Bounds on the pair-binding energy of an 11-site piece of the triangular lattice in the attractive Hubbard model

The sites, with one orbital each, lie on a triangular grid:

 1   2   3   4   5
   6       7
 8   9  10
      11

The 15 nearest-neighbour bonds are 1–2–3–4–5, 8–9–10–11, 1–6, 2–6, 3–7, 4–7, 6–8, 6–9, 7–10 and 9–11. The Hamiltonian is H = −t Σ hᵢⱼ + U Σ nᵢ↑nᵢ↓, where hᵢⱼ = Σσ (c†ᵢσ cⱼσ + h.c.) hops along a bond. Here t = 1 and U = −4, so energies are in units of t.

E(N) is the lowest energy of this finite lattice model with N electrons and any spin. We bound Δ = E(14) + E(12) − 2E(13).

Bounds are rounded outwards (lower ones down, upper ones up). Differences and percentages come from the printed numbers.

The one-electron levels are −2.981, −2.206, −1.879, −0.671, −0.198, 0.347, 1, 1.318, 1.532, 1.738 and 2, so 13 free electrons leave an open shell, with one in the orbital at 1. Site by site, the frontier orbital is (0.41, −0.41, 0, 0.41, −0.41, 0, 0, 0, 0, −0.41, 0.41) at 1.

energy | N = 12 | N = 13 | N = 14 | second difference
free electrons | −15.176 | −14.176 | −13.176 | 0.000
least interaction energy | −24 | −24 | −28 | −4
best determinant found (upper bounds) | −29.986 | −30.924 | −33.176 | −1.314
Lanczos vector (upper bounds) | −31.574 | −32.335 | −34.550 | −1.454

The Lanczos vectors have spins 0, 1/2 and 0. To prove Δ < 0, a lower bound on E(13) must exceed the mean of its neighbours' upper bounds, −33.062. For each N we minimize ⟨H⟩ over moments for which ⟨A†B⟩ is a positive semidefinite matrix and ⟨A†(Σnᵢ − N)⟩ = 0, averaging over the symmetry (1↔11, 2↔10, 3↔7, 6↔9), and verify the dual solution in interval arithmetic. For N = 13 every multiplet has a member with total Sᶻ = ½, so that is fixed too. Rung 0 draws A and B from 1, cᵢσ, nᵢ, nᵢ↑nᵢ↓, cᵢ↑cᵢ↓ and the spins Sᵢ, and each later rung adds a family, all together with adjoints, spin-rotated images and i ↔ j.

rung | added | most moments | seconds | E(12) ≥ | E(13) ≥ | E(14) ≥ | Δ ≥ | Δ ≤
0 | – | 412 | 0.3 | −39.177 | −38.177 | −41.177 | −15.684 | 10.230
1 | nᵢ↓cᵢ↑ on the 11 sites | 590 | 0.3 | −32.743 | −33.730 | −35.644 | −3.717 | 1.336
2 | c†ⱼ↓cᵢ↑cᵢ↓ on the 15 bonds | 1508 | 3.1 | −32.462 | −33.452 | −35.426 | −3.218 | 0.780
3 | nᵢcⱼ↑ on the 15 bonds | 3018 | 14 | −31.888 | −32.818 | −34.842 | −2.060 | −0.488
4 | c†ᵢσ cⱼσ′ and cᵢσ cⱼσ′ on the 15 bonds | 4338 | 28 | −31.878 | −32.816 | −34.837 | −2.045 | −0.492

Rung 3 is the first to prove Δ < 0, so no chemical potential makes N = 13 the ground state. Moving one electron between two separate copies that hold 13 each lowers their total energy by 0.492 to 2.045. The last brackets on the three energies are 0.304, 0.481 and 0.287 wide, which makes that on Δ 1.553 wide, or 107% of the trial states' |Δ|.

Rung 2 gives these bounds when it is told less about the sector. With only the mean number fixed, it admits an equal mixture of 12 and 14 electrons, so no list of operators could prove Δ < 0.

rung 2 with | E(12) ≥ | E(13) ≥ | E(14) ≥ | Δ ≥ | Δ ≤
no condition on Sᶻ | −32.462 | −34.001 | −35.426 | −3.218 | 1.878
only ⟨Σnᵢ⟩ = N | −32.462 | −34.001 | −35.426 | −3.218 | 1.878

These are some of the last rung's uncertified moments, with the symmetry-averaged trial states' in brackets.

moment | N = 12 | N = 13 | N = 14
⟨n₁⟩ | 1.218 (1.266) | 1.418 (1.538) | 1.589 (1.661)
⟨n₂⟩ | 1.011 (0.947) | 1.186 (1.224) | 1.297 (1.401)
⟨n₃⟩ | 1.202 (1.287) | 1.167 (1.160) | 1.184 (1.115)
⟨n₄⟩ | 0.737 (0.673) | 0.866 (0.804) | 1.022 (1.073)
⟨n₅⟩ | 1.645 (1.646) | 1.696 (1.729) | 1.800 (1.842)
⟨n₆⟩ | 0.761 (0.707) | 0.803 (0.677) | 0.830 (0.723)
⟨n₈⟩ | 1.234 (1.268) | 1.290 (1.269) | 1.377 (1.285)
Σ⟨nᵢ↑nᵢ↓⟩ | 4.834 (4.788) | 5.225 (5.080) | 6.018 (5.976)

Around other electron numbers, rung 2 gives:

N | E(N) ≥ | E(N) ≤ | Δ ≥ | trial Δ | Δ ≤
9 | −26.244 | −25.367 | – | – | –
10 | −28.933 | −28.115 | −0.158 | 1.724 | 3.360
11 | −30.144 | −29.139 | −3.117 | −1.411 | 0.599
12 | −32.462 | −31.574 | −0.448 | 1.674 | 3.450
13 | −33.452 | −32.335 | −3.218 | −1.454 | 0.780
14 | −35.426 | −34.550 | −0.601 | 1.735 | 3.487
15 | −36.249 | −35.030 | −3.354 | −1.691 | 0.747
16 | −37.988 | −37.201 | −0.462 | 1.865 | 3.439
17 | −38.615 | −37.507 | – | – | –